Finite-size gap criteria for a 4-state chain with a matrix-product ground state

On an infinite chain with the states |0⟩, |1⟩, |2⟩, |3⟩, Ω has amplitudes ⋯A(s₁)A(s₂)⋯, where
A(0) = [[0,1], [−1,1]]
A(1) = [[1,−1], [−1,1]]
A(2) = [[1,1], [0,1]]
A(3) = [[1,−1], [1,1]]
In H = Σhᵢ, each h projects 2 adjacent sites on the kernel of their density matrix in Ω. Bound the bulk gap Δ.

All bounds are rounded outwards (lower ones down, upper ones up). The percentage width comes from the printed bounds, as does the factor after “at least”, which is rounded down.

The entries of A(s₁)A(s₂) give the 2-site states that occur in Ω:
(1,1): −|00⟩ − |01⟩ + |03⟩ + |10⟩ + 2|11⟩ + |12⟩ − |20⟩ + |22⟩ + 2|23⟩ + |30⟩ + 2|31⟩ + |32⟩
(1,2): |00⟩ + |01⟩ + |02⟩ + |03⟩ − 2|11⟩ − 2|13⟩ + 2|20⟩ + 2|22⟩ − 2|31⟩ − 2|33⟩
(2,1): −|00⟩ − 2|01⟩ − |02⟩ − |10⟩ − 2|11⟩ − |12⟩ − |20⟩ − |21⟩ + |23⟩ − |30⟩ + |32⟩ + 2|33⟩
(2,2): 2|01⟩ + 2|03⟩ + 2|11⟩ + 2|13⟩ + |20⟩ + |21⟩ + |22⟩ + |23⟩ + 2|30⟩ + 2|32⟩
They span 4 of 16 dimensions. Products of length 1 span all 2×2 matrices and 2 sites have exactly 4 zero-energy states. So on any longer stretch those differ only by their end indices, and Ω is the infinite chain's only one. The range of h is the orthogonal complement, spanned by these vectors:
|10⟩ − |12⟩
|02⟩ − |03⟩ + |32⟩
|01⟩ − |03⟩ − |21⟩ + |23⟩
|02⟩ + |03⟩ − |32⟩ + |33⟩
|10⟩ − |21⟩ − |23⟩ + |32⟩
|10⟩ + |22⟩ − |23⟩ + |33⟩
|12⟩ − |22⟩ + |23⟩ − |31⟩
|13⟩ − |21⟩ + |22⟩ − |32⟩
|00⟩ + |03⟩ − |20⟩ + |21⟩ − |30⟩
|01⟩ − |02⟩ + |10⟩ − |11⟩ + |31⟩
|00⟩ − |01⟩ − |10⟩ + |20⟩ + |21⟩ + |31⟩
|00⟩ − |03⟩ − |10⟩ − |20⟩ + |22⟩ + |30⟩

H² is H plus anticommutators, and only those of overlapping terms can be negative. Projectors obey {h₁,h₂} ≥ −c(h₁ + h₂), where c² is the largest eigenvalue x < 1 of h₁h₂. Its distinct blocks with such an x above 0:
On the 64 states connected to |000⟩ h₁ and h₂ have ranks 48 and 48; x = 0.309
So c ≤ 0.556: H² ≥ (1 − 2c)H has coefficient −0.112 and fails.

Finite-size criteria. Let εₘ be the least nonzero level of m consecutive terms. Here ε₄ ≥ 0.2516, so for weights wⱼ the translates of (Σwⱼhⱼ)² sum to at least ε₄(Σwⱼ)²H/4, by Cauchy–Schwarz. That sum counts the products of terms n apart with weight qₙ = Σwⱼwⱼ₊ₙ. Compared with q₁H², it lacks only products of commuting terms, which are ≥ 0, and h² = h bounds its excess.
Knabe's flat weights: w = (1, 1, 1, 1), q = (4, 3, 2, 1), so 3H² + H ≥ (4²/4)·0.2516H, and Δ ≥ 0.00213.
Gosset and Mozgunov's j(m + 1 − j): w = (2, 3, 3, 2), q = (26, 21, 12, 4), so 21H² + 5H ≥ (10²/4)·0.2516H, and Δ ≥ 0.0614.

The transfer map E(X) = ΣA(s)XA(s)ᵀ is [[3,−1,−1,4], [0,3,−1,0], [0,−1,3,0], [3,−1,−1,4]] on X₁₁,X₁₂,X₂₁,X₂₂. From x(x − 2)(x − 4)(x − 7) = 0 its top eigenvalue is λ = 7, with left eigenvector L = [[15,−7], [−7,20]] and right R = diag(1, 1). The next in modulus is 4, so the correlation length is 1.79.

One site has density matrix [[41,32,28,−8], [32,98,27,44], [28,27,36,13], [−8,44,13,70]]/245. A single mode Σₓe^(ikx)(Oₓ − ⟨O⟩)Ω is orthogonal to Ω, so Δ is at most its energy f/S, where f and S are the Fourier sums over all x of ⟨O₀†HOₓ⟩ and of the connected Cₓ = ⟨O₀†Oₓ⟩. Cₓ and S come from unrounded values. The 9 best distinct bounds from the |s⟩⟨t|, with k the best multiple of π/2 or π/3 for each O:
O | ⟨O⟩ | C₀, C₁, C₂ | f | k | S | Δ ≤
|0⟩⟨3| | −8/245 | 0.285, 0.0502, 0.0248 | 0.4351 + 0.01657 cos k | 0 | 0.4992 | 0.905
|1⟩⟨0| | 32/245 | 0.150, 96/60025, 108/8575 | 0.1636 − 0.04026 cos k | 0 | 0.2093 | 0.590
|1⟩⟨1| | 2/5 | 6/25, 12/175, 24/1225 | 0.2681 + 0.01964 cos k | 0 | 54/125 | 0.667
|1⟩⟨2| | 27/245 | 0.135, 0.00360, 0.00418 | 0.1795 − 0.008236 cos k | 0 | 0.1590 | 1.08
|1⟩⟨3| | 44/245 | 0.253, 0.0191, 192/8575 | 0.2847 − 0.03543 cos k | 0 | 0.3879 | 0.643
|2⟩⟨3| | 13/245 | 0.283, 0.0374, 0.0218 | 0.4107 − 0.02253 cos k | 0 | 0.4590 | 0.846
|3⟩⟨0| | −8/245 | 0.166, 0.0502, 0.0248 | 0.1994 + 0.01570 cos k | 0 | 0.3809 | 0.565
|3⟩⟨1| | 44/245 | 0.368, 0.0191, 192/8575 | 0.4617 − 0.06022 cos k | 0 | 0.5021 | 0.800
|3⟩⟨2| | 13/245 | 0.144, 0.0374, 0.0218 | 0.1870 + 0.002165 cos k | 0 | 0.3202 | 0.591
Optimizing a plane wave of one tensor B that replaces the A's on 1, 2, 3, 4 sites (12, 48, 192, 768 parameters, 4 s) gives Δ ≤ 0.1169, 0.1165, 0.1164, 0.1164 at k = 0.

The lower bounds from each length follow. A semidefinite program also finds a γ for which H² − γH splits into positive m-term pieces and positive distant products, so Δ ≥ γ.
m | largest matrix | εₘ ≥ | Knabe | Gosset–Mozgunov | unknowns in the program | γ | seconds
2 | 64 | 0.4440 | none | none | 78 | 0.0648 | 0.06
3 | 256 | 0.3196 | none | 0.0272 | 1830 | 0.1087 | 4
4 | 1024 | 0.2516 | 0.00213 | 0.0614 | – | not run | 1

So 0.1087 ≤ Δ ≤ 0.1164, a width of 6.6% of the upper bound. The level ε₄ exceeds Δ by a factor of at least 2.1.

Multiplying A(0) by t and rebuilding h gives these brackets, from γ on 3 terms and B on 3 sites:
t | correlation length | Δ
1/3 | 1.57 | 0.0896 to 0.117
1/2 | 1.60 | 0.106 to 0.125
1 | 1.79 | 0.108 to 0.117
2 | 2.64 | 0.0526 to 0.0557
3 | 4.12 | 0.0115 to 0.0217